Quantum Max Cut on a graph with 8 vertices and 14 edges, with weights

On 8 qubits, hᵢⱼ = (1 − SWAPᵢⱼ)/2 projects on a singlet. Bound the top eigenvalue λ of Σ w hᵢⱼ over the 14 edges:
w = 3 on 1–3, 1–4, 5–7, 5–8, 6–8
w = 2 on 2–3, 2–4, 3–4, 3–8, 4–5, 6–7
w = 1 on 1–2, 5–6, 7–8

Bounds are rounded outwards (lower ones down, upper ones up). Percentages come from the printed bounds, and the share of λ that the matching achieves is rounded down.

Any state's score bounds λ from below. A maximum cut, {1,4,7,8} | {2,3,5,6}, misses 1–4, 2–3, 5–6, 7–8, and scores 23/2 as a product state. Singlets on the matching 1–4, 2–3, 5–7, 6–8 leave 1/4 on the other edges, and score 11 + 19/4 = 15.75.

From above, a star of d edges has Σh ≤ (d+1)/2, so the positive parts of 2⟨h⟩ − 1 form a fractional matching. Its dual, yᵢ + yⱼ ≥ w with y = 3 on {8}, 2 on {1,7} and 1 on {2,3,4,5} (0 elsewhere), gives λ ≤ (30 + 11)/2 = 20.5.

Squares of Hermitian operators are nonnegative, and expand by h² = h and {hᵢⱼ, hᵢₖ} = (hᵢⱼ + hᵢₖ − hⱼₖ)/2. Images are under (3 4)(5 8)(6 7).
  (10 − 6(h₁₃ + h₂₃) − 3h₃₈)² = 100 − 57(h₁₃ + h₂₃) − 33h₃₈ − 18h₁₂ − 9(h₁₈ + h₂₈), weight 7, 2 images
  (9 − 3h₃₈ − 4h₅₈ − 6h₆₈)² = 81 − 30h₃₈ − 38h₅₈ − 51h₆₈ − 6h₃₅ − 9h₃₆ − 12h₅₆, weight 11, 2 images
  (3 − 2(h₁₂ + h₁₃ + h₂₃))² = 9 − 6(h₁₂ + h₁₃ + h₂₃), weight 3, 2 images
  (3 − 2(h₁₃ + h₁₄ + h₃₄))² = 9 − 6(h₁₃ + h₁₄ + h₃₄), weight 71
  (3 − 2(h₂₃ + h₂₄ + h₃₄))² = 9 − 6(h₂₃ + h₂₄ + h₃₄), weight 24
  (3 − 2(h₅₆ + h₅₇ + h₆₇))² = 9 − 6(h₅₆ + h₅₇ + h₆₇), weight 47, 2 images
The weighted sum is ≥ 0, with constant 2×7×100 + 2×11×81 + 2×3×9 + 71×9 + 24×9 + 2×47×9 = 4937. Dropping non-edges, each coefficient of −h should reach 281w:
  1–2: 2×7×18 + 2×3×6 = 288
  1–3, 1–4: 7×57 + 3×6 + 71×6 = 843
  2–3, 2–4: 7×57 + 3×6 + 24×6 = 561, short by 1 each
  3–4: 71×6 + 24×6 = 570
  3–8, 4–5: 7×33 + 11×30 = 561, short by 1 each
  5–6, 7–8: 11×12 + 47×6 = 414
  5–7, 6–8: 11×51 + 47×6 = 843
  5–8: 2×11×38 = 836, short by 7
  6–7: 2×47×6 = 564
Since h ≤ 1, λ ≤ (4937 + 11)/281 < 17.6086.

Diagonalization certifies 17.01763 ≤ λ ≤ 17.01764. Measured from the lower end, the stars are 20% off and these squares 3.5%. At level k of a hierarchy, a semidefinite program finds the best sum of squares of degree-k polynomials in Paulis or swaps:
  Pauli level 1 (16 moments): λ ≤ 21.1786, 24% off
  swap level 1 (127 moments): λ ≤ 17.0579, 0.24% off
  Pauli level 2 (127 moments): λ ≤ 17.0206, 0.017% off
  swap level 1 plus products of two edges (339 moments, 0.3 s): λ ≤ 17.01764, <0.001% off

Uncertified ⟨h⟩ at swap level 1 (in brackets, the top eigenstate), for one edge of each symmetry class: 0.005 (0.0001) on 1–2, 0.73 (0.74) on 1–3, 0.72 (0.73) on 2–3, 0.03 (0.02) on 3–4, 0.40 (0.36) on 3–8, 0.03 (0.03) on 5–6, 0.84 (0.85) on 5–7, 0.60 (0.60) on 5–8, 0.61 (0.61) on 6–7. The relaxation puts 7.521 on the 21 pairs within {1,3…8}, where a total spin ≥ 1/2 allows (7 − 1)(7 + 3)/8 = 7.5. That constraint alone gives 17.0498, closing 20% of the gap.

Total spin 4 scores 0. For each lower total spin S, the top eigenvalue, and its bound from swap level 1 with ⟨hS²⟩ = S(S+1)⟨h⟩ imposed:
  S = 3, irrep [7,1], dimension 8 − 1 = 7: 7; bound 7.001
  S = 2, irrep [6,2], dimension 28 − 8 = 20: 12.058; bound 12.410
  S = 1, irrep [5,3], dimension 56 − 28 = 28: 14.975; bound 15.648
  S = 0, irrep [4,4], dimension 70 − 56 = 14: 17.018; bound 17.027
Only S = 0 has a bound reaching λ.

By the printed squares alone, the matching achieves 15.75/17.6086 ≥ 89.4% of λ.